Frustrating spins 1/2 and 1 on a 12-site fragment of the simple cubic lattice

Sites 1, 2, 3, 5, 7…12 have spin s = 1/2; sites 4, 6 have spin s = 1. H = Σ J Sᵢ·Sⱼ over 17 bonds:
J = 2 on 1–4, 3–6, 4–5, 4–7, 4–10, 5–6, 6–9, 6–12
J = −1 on 1–2, 2–5, 5–8, 5–11, 7–8, 10–11
J = x on 2–3, 8–9, 11–12
As x rises from 0, bound the first point x* at which the ground state's total spin changes.

Bounds are rounded outwards (lower ones down, upper ones up), and the intercepts and slopes of the states' lines are rounded up. Percentages come from the printed bounds.

Write H = A + xB. For x ≤ 0, Lieb–Mattis applies to the sublattices {1,2,3,5,7…12} and {4,6}, of spins 10×1/2 = 5 and 2×1 = 2, so S = 3. Let E be the lowest energy with S = 3, and F that of the other 7 sectors. Certified diagonalization (0.2 s) gives, at x = 0:
S | multiplets | energy ≥ | slope ⟨B⟩ ≤
0 | 207 | −10.790 | −0.333
1 | 497 | −11.674 | −0.296
2 | 526 | −12.358 | −0.417
3 | 364 | −12.959 | 0.580
4 | 174 | −9.500 | 0.622
5 | 56 | −5.361 | 0.642
6 | 11 | 0.115 | 0.716
The one sector left out has energy ≥ 6.499.

Split B into solvable pieces:
  S₂·S₃ ≥ −(1/2)×(1/2 + 1) = −0.75; likewise S₈·S₉ and S₁₁·S₁₂
So B ≥ −3×0.75 = −2.25. By Weyl, F ≥ −12.358 − 2.25x while E's state at x = 0 gives E ≤ −12.958 + 0.58x, so x* ≥ 0.6/2.83 ≥ 0.212.

E and F are concave, so they lie above their chords and below their states' lines ⟨A⟩ + x⟨B⟩. The spin holds while one of E's lines is under F's chords, and has changed once one of F's lines is under E's chords. A coarse scan first finds the spin changed at x = 1, so start there.
x = 1: E ≥ −12.431 with line −12.893 + 0.463x, and F ≥ −12.934 (S = 2) with line −12.202 − 0.73x.
  −12.958 + 0.58x minus F's chord is −0.6 at 0 and 0.556 at 1, so x* ≥ 1×0.6/1.156 ≥ 0.519.
  −12.202 − 0.73x minus E's chord is 0.757 at 0 and −0.501 at 1, so x* ≤ 1×0.757/1.258 ≤ 0.602.
x = 0.55: E ≥ −12.654 with line −12.943 + 0.527x, and F ≥ −12.637 (S = 2) with line −12.311 − 0.59x.
  [0, 0.55] is safe: at worst, at 0.55, −12.653 < −12.637.
  −12.943 + 0.527x minus F's chord is −0.01615 at 0.55 and 0.518 at 1, so x* ≥ 0.55 + 0.45×0.01615/0.53415 ≥ 0.5636.
  −12.311 − 0.59x minus E's chord is 0.0185 at 0.55 and −0.47 at 1, so x* ≤ 0.55 + 0.45×0.0185/0.4885 ≤ 0.5671.
x = 0.569: E ≥ −12.6437 with line −12.9417 + 0.5239x, and F ≥ −12.6477 (S = 2) with line −12.3083 − 0.5964x.
  −12.9417 + 0.5239x minus F's chord is −0.016555 at 0.55 and 0.0040991 at 0.569, so x* ≥ 0.55 + 0.019×0.016555/0.0206541 ≥ 0.5652.
  −12.3083 − 0.5964x minus E's chord is 0.01768 at 0.55 and −0.0039516 at 0.569, so x* ≤ 0.55 + 0.019×0.01768/0.0216316 ≤ 0.5656.

So 0.5652 ≤ x* ≤ 0.5656. The width is 0.071% of the lower end, and Weyl's bound reached 38% of that end. To first order in x, S = 2 would cross at (−12.358 + 12.959)/(0.58 + 0.417) ≈ 0.603. Classical spins start to cant near 0.600. Further diagonalization finds a ground state with S = 2 at x = 0.567, 1, 1.5 and 2; S = 1 at x = 3 and 5; S = 0 at x = 10.